Cutting a C₂₃H₁₇ cation with four hexagons into fragments: lower bounds in the Hubbard model

The neutral parent is C₂₃H₁₇, with the SMILES [CH](C=Cc1ccccc1)c1cccc2ccc3ccccc3c12. Its 23 carbons, numbered in that order, have one π orbital each, and the 26 bonds are 1–2–…–9, 10–11–…–23, 1–10, 4–9, 10–23, 14–23 and 17–22. The Hamiltonian is H = −t Σ hᵢⱼ + U Σ nᵢ↑nᵢ↓, where hᵢⱼ = Σσ (c†ᵢσ cⱼσ + h.c.) hops along a bond. Here t = 1 and U = 2, so energies are in units of t.

We bound E₀, the lowest energy of this finite lattice model with 22 π electrons, using interacting pieces of at most six atoms.

Bounds are rounded outwards (lower ones down, upper ones up, after a tiny safety margin that can shift even round values), unless marked “about”. Gaps and percentages come from the printed numbers.

From above, the best determinant found gives −20.828 and a matrix-product state of bond dimension 300 gives E₀ ≤ −22.276, with a hopping energy of −29.9. For a lower bound, put xᵢ = nᵢ − 1 and qᵢ = xᵢ²/2. Since Σxᵢ = −1, the on-site terms equal 2Σqᵢ − 1, and any multiple μ(Σxᵢ + 1) can be subtracted. If H is cut into pieces, E₀ is at least the sum of their lowest eigenvalues, each taken over all electron numbers N and spins S (Anderson's bound).

Start with the bonds. Each term is shared equally among those of the 26 pieces that contain it. Here μ = −2.4, which leaves a constant of 1.4. Like pieces share a row.

piece | how many | N, S | energy ≥
−h₁₂ + q₁ + q₂ + 1.2(x₁ + x₂) | 12 | 1, 1/2 | −1.701
−h₁,₁₀ + q₁ + (2/3)q₁₀ + 1.2x₁ + 0.8x₁₀ | 10 | 2, 0 | −1.653
−h₁₀,₂₃ + (2/3)(q₁₀ + q₂₃) + 0.8(x₁₀ + x₂₃) | 4 | 2, 0 | −1.695

So E₀ ≥ 1.4 − 12×1.701 − 10×1.653 − 4×1.695 = −42.322. The pieces' ground states disagree: ⟨q₁⟩ is 0.206 in {1, 10} but 0.250 in {1, 2} (the symmetry-averaged trial state has 0.201). Moving a little of a term to the piece where it contributes the higher energy raises the sum.

The next table tunes the shares, then adds a free-electron piece that spans the whole graph (its minimum is −Σ|one-electron levels|), and then lets overlapping pieces trade terms Sᵢ·Sⱼ, xᵢxⱼ and longer hops that cancel in the sum. Each entry has its own tuned μ. A linking piece is a bond that those rings miss, with its neighbours if that makes at most six.

pieces | how many | atoms in each | equal | tuned | free piece | trades | gap/hopping energy | seconds
bonds | 26 | 2 | −40.86 | −40.74 | −28.90 | −28.90 | 22% | 6.0
stars (an atom and its neighbours) | 23 | 3–4 | −26.96 | −25.42 | −25.20 | −24.90 | 8.8% | 12
connected triples | 35 | 3 | −29.08 | −27.97 | −25.98 | −25.63 | 11% | 13
hexagons with linking pieces | 8 | 4–6 | −26.03 | −25.04 | −24.18 | −23.77 | 5.0% | 18
connected sets of four | 54 | 4 | −29.44 | −24.90 | −24.76 | −23.79 | 5.1% | 84
bonds with all their neighbours | 26 | 4–6 | −27.15 | −24.75 | −24.60 | −23.34 | 3.6% | 65

For the bonds with all their neighbours, the three steps remove 49%, 3% and 26% of the equal shares' gap. Without the free piece, the tuned bonds do worse than simply dropping U, which gives about −31.40.

Here is a whole certificate on the hexagons with linking pieces, with the shares from the column “tuned” rounded. Here μ = −0.7, which leaves a constant of −0.3. A piece's slack is its mean in the trial state less its bound.

piece | copies | N, S | energy ≥ | slack
−0.5h₁₂ − 0.6h₂₃ − 0.2h₃₄ + 0.4q₁ + 1.3q₂ + q₃ + 0.1q₄ + 0.2x₁ + 0.4x₂ + 0.3x₃ + 0.1x₄ | 1 | 3, 1/2 | −1.286 | 0.136
−0.3h₁₂ − 0.1h₁,₁₀ − 0.2h₂₃ + 0.5(q₁ + q₂) + 0.1q₃ + 0.1(x₁ + x₂ + x₃) | 1 | 4, 0 | −0.634 | 0.077
−0.2h₁₂ − 0.9h₁,₁₀ − 0.6h₁₀,₁₁ − 0.8h₁₀,₂₃ + 1.1q₁ + 0.1(q₂ + q₁₁) + 1.7q₁₀ + 0.2q₂₃ + 0.4x₁ + 0.1x₂ + 0.5x₁₀ | 1 | 5, 1/2 | −2.355 | 0.286
−0.2h₂₃ − 0.8h₃₄ − 0.5(h₄₅ + h₄₉) + 0.1(q₂ + q₅ + q₉) + 0.9q₃ + 1.5q₄ + 0.1(x₂ + x₄) + 0.3x₃ | 1 | 5, 1/2 | −1.843 | 0.194
−0.5(h₄₅ + h₄₉) − (h₅₆ + h₆₇ + h₇₈ + h₈₉) + 0.4q₄ + 1.9(q₅ + q₉) + 2(q₆ + q₇ + q₈) + 0.5x₄ + 0.7(x₅ + x₆ + x₇ + x₈ + x₉) | 1 | 5, 1/2 | −4.531 | 0.095
−0.4h₁₀,₁₁ − 0.2h₁₀,₂₃ − (h₁₁,₁₂ + h₁₂,₁₃ + h₁₃,₁₄) − 0.3h₁₄,₂₃ + 0.3q₁₀ + 1.9q₁₁ + 2(q₁₂ + q₁₃) + 0.9q₁₄ + 0.4q₂₃ + 0.2(x₁₀ + x₂₃) + 0.7(x₁₁ + x₁₂ + x₁₃) + 0.3x₁₄ | 1 | 6, 0 | −3.705 | 0.395
−(h₁₄,₁₅ + h₁₅,₁₆ + h₁₆,₁₇ + h₂₂,₂₃) − 0.7h₁₄,₂₃ − 0.6h₁₇,₂₂ + 1.1(q₁₄ + q₁₇) + 2(q₁₅ + q₁₆) + 1.2q₂₂ + 1.4q₂₃ + 0.4x₁₄ + 0.7(x₁₅ + x₁₆) + 0.3x₁₇ + 0.2x₂₂ + 0.5x₂₃ | 1 | 6, 0 | −5.266 | 1.168
−(h₁₇,₁₈ + h₁₈,₁₉ + h₁₉,₂₀ + h₂₀,₂₁ + h₂₁,₂₂) − 0.4h₁₇,₂₂ + 0.9q₁₇ + 2(q₁₈ + q₁₉ + q₂₀ + q₂₁) + 0.8q₂₂ + 0.4x₁₇ + 0.7(x₁₈ + x₁₉ + x₂₀ + x₂₁) + 0.5x₂₂ | 1 | 6, 0 | −5.203 | 0.495

So E₀ ≥ −0.3 − 1.286 − 0.634 − 2.355 − 1.843 − 4.531 − 3.705 − 5.266 − 5.203 = −25.123. The slacks add up to 2.846, which is this certificate's gap up to rounding, and 41% of that lies in the piece on {14, 15, 16, 17, 22, 23}. The best entry in the table of all the cuts gives −23.34 ≤ E₀ ≤ −22.276.